The ¹M terms of f⁸ with a reversed quadrupole force: a test of Hund's first rule by pair counting

Eight electrons occupy the 14 states of one l = 3 shell, without spin–orbit coupling. They interact with the Slater–Condon parameters F₂ = −5, F₄ = 9 and F₆ = 1 (F₂ = F²/225, F₄ = F⁴/1089, F₆ = F⁶/7361.64, and F⁰ is dropped). Bound E, the lowest of the two ¹M terms, and compare it with the term that Hund's rules pick.

Bounds are rounded outwards (lower ones down, upper ones up). Gaps and percentages come from the printed numbers.

H = Σ V_λ n_λ, where n_λ counts the pairs of orbital angular momentum λ, and the V_λ for λ = 0, 1, … are
¹S: 60 F₂ + 198 F₄ + 1716 F₆ = 3198
³P: 45 F₂ + 33 F₄ − 1287 F₆ = −1215
¹D: 19 F₂ − 99 F₄ + 715 F₆ = −271
³F: −10 F₂ − 33 F₄ − 286 F₆ = −533
¹G: −30 F₂ + 97 F₄ + 78 F₆ = 1101
³H: −25 F₂ − 51 F₄ − 13 F₆ = −347
¹I: 25 F₂ + 9 F₄ + F₆ = −43
Hund's term ⁷F occurs once and contains the determinant with m = 3, …, −3 up and m = 3 down. That has n₀ = 1/7, n₁ = 24/7, n₂ = 5/7, n₃ = 8, n₄ = 9/7, n₅ = 88/7 and n₆ = 13/7, so E(⁷F) = −11193.

Minimizing ⟨H⟩ over mean n_λ ≥ 0, under conditions that every state obeys, bounds E from below. Of the 28 pairs, spin 0 makes Y = n₁ + n₃ + n₅ = S(S + 1)/2 + 3·8·6/8 = 18 triplets. L = 9 fixes X = 2 n₁ + 6 n₂ + 12 n₃ + 20 n₄ + 30 n₅ + 42 n₆ at 90 + 8·6·12 = 666. So E ≥ −15790, at n₁ = 21/2, n₅ = 15/2 and n₆ = 10. The squares of the charge and spin multipoles of rank k ≤ 6 can't be negative: G_k = 8 + 2 Σ R_k n_λ ≥ 0 and G′_k = 24 + 2 (Σ_(λ odd) − 3 Σ_(λ even)) R_k n_λ ≥ 0, with the 6j symbol R_k = 7(−1)^λ{3 3 λ; 3 3 k}. The six holes form pairs too. In a channel of w = 2λ + 1 (singlet) or 3(2λ + 1) (triplet) states, reordering the operators counts h_λ = n_λ + w(1 − 2·8/14) ≥ 0 of them, so n₀ ≥ 1/7, n₁ ≥ 9/7, n₂ ≥ 5/7, n₃ ≥ 3, n₄ ≥ 9/7, n₅ ≥ 33/7 and n₆ ≥ 13/7. With v particles unpaired (the seniority), the quasi-spin Casimir gives n₀ = (8 − v)(8 − v)/28. Only v = 6 occurs here, so n₀ = 1/7.

Each step imposes the violated condition that raises the bound most. Only the closest runners-up are named, and bounds come from the unrounded minima.
1. G′₁ = 24 + (36 n₀ − 11 n₁ + 27 n₂ − 6 n₃ + 6 n₄ + 3 n₅ − 27 n₆)/6 is −36.5 there. Imposing G′₁ ≥ 0 gives E ≥ −13089, at n₁ = 369/56, n₂ = 73/24, n₅ = 639/56 and n₆ = 167/24. In its place, G₆ (which was −7.9) would give −13247, n₄ ≥ 9/7 would give −13443 and G₃ (which was −6.7) would give −14550.
2. Imposing n₄ ≥ 9/7 gives E ≥ −11439, at n₁ = 369/56, n₂ ≈ 2.26, n₄ = 9/7, n₅ = 639/56 and n₆ = 155/24. In its place, G₃ (which was −6.7) would give −11849, n₃ ≥ 3 would give −11973 and G′₃ (which was −4.0) would give −12345.
3. G₃ = 8 − (6 n₀ + 3 n₁ − n₂ − 3 n₃ − n₄ + 3 n₅ − n₆)/3 is −6.67 there. Imposing G₃ ≥ 0 gives E ≥ −10199, at n₁ = 249/56, n₂ ≈ 2.26, n₃ = 10/3, n₄ = 9/7, n₅ ≈ 10.22 and n₆ = 155/24. In its place, n₃ ≥ 3 would give −10323.
4. Imposing n₀ ≥ 1/7 gives E ≥ −9636, at n₀ = 1/7, n₁ = 243/56, n₂ = 117/56, n₃ = 7/2, n₄ = 9/7, n₅ = 569/56 and n₆ = 363/56.
Now all 19 hold. The linear program's multipliers give a certificate, in which no term after the first is negative in this sector. Using Σ n_λ = 28,
H = −9636 + 74 G′₁ + (3850/3) h₄ + 186 G₃ + 3941 h₀ − 128 (Y − 18) + (149/6) (X − 666) ≥ −9636.

The best ¹M vector in 10 determinants, with n_λ ≈ 0.14, 1.83, 1.43, 6.48, 3.12, 9.69, 5.31, gives E ≤ −5766. Its excess of 3870 over −9636 comes from the certificate's terms (multiplier times value in the unrounded state), led by (3850/3)·1.83 for h₄ (60.7%), 186·5.96 for G₃ (28.6%) and 74·5.54 for G′₁ (10.6%). The linear program (2 ms) leaves a gap of 71% of 5427, that vector's distance to ⁷F. For O cubic in the fermion operators, O†O + OO† ≥ 0 has no three-body part. These T1 and T2 conditions (90 ms) raise the bound to −7678 (gap 35%).
So 3515 ≤ E − E(⁷F) ≤ 5427, with the lower bound from the run with T1 and T2, whose own certificate isn't printed. The ¹M terms obey Hund's first rule, as is proved from step 3 on.

Lower and upper bounds on the lowest term of each of these types, measured from ⁷F:
term | how many | linear program | + T1, T2 | at most
¹F | 4 | −274 | 1057 | 2983
¹G | 8 | −163 | 1287 | 2190
¹H | 4 | 67 | 1579 | 3379
¹I | 7 | 365 | 1933 | 2863
¹K | 3 | 712 | 2359 | 3942
¹L | 4 | 1110 | 2902 | 3677
¹M | 2 | 1557 | 3515 | 5427
¹N | 2 | 2053 | 4201 | 4779
¹Q | 1 | 3371 | 5825 | 5827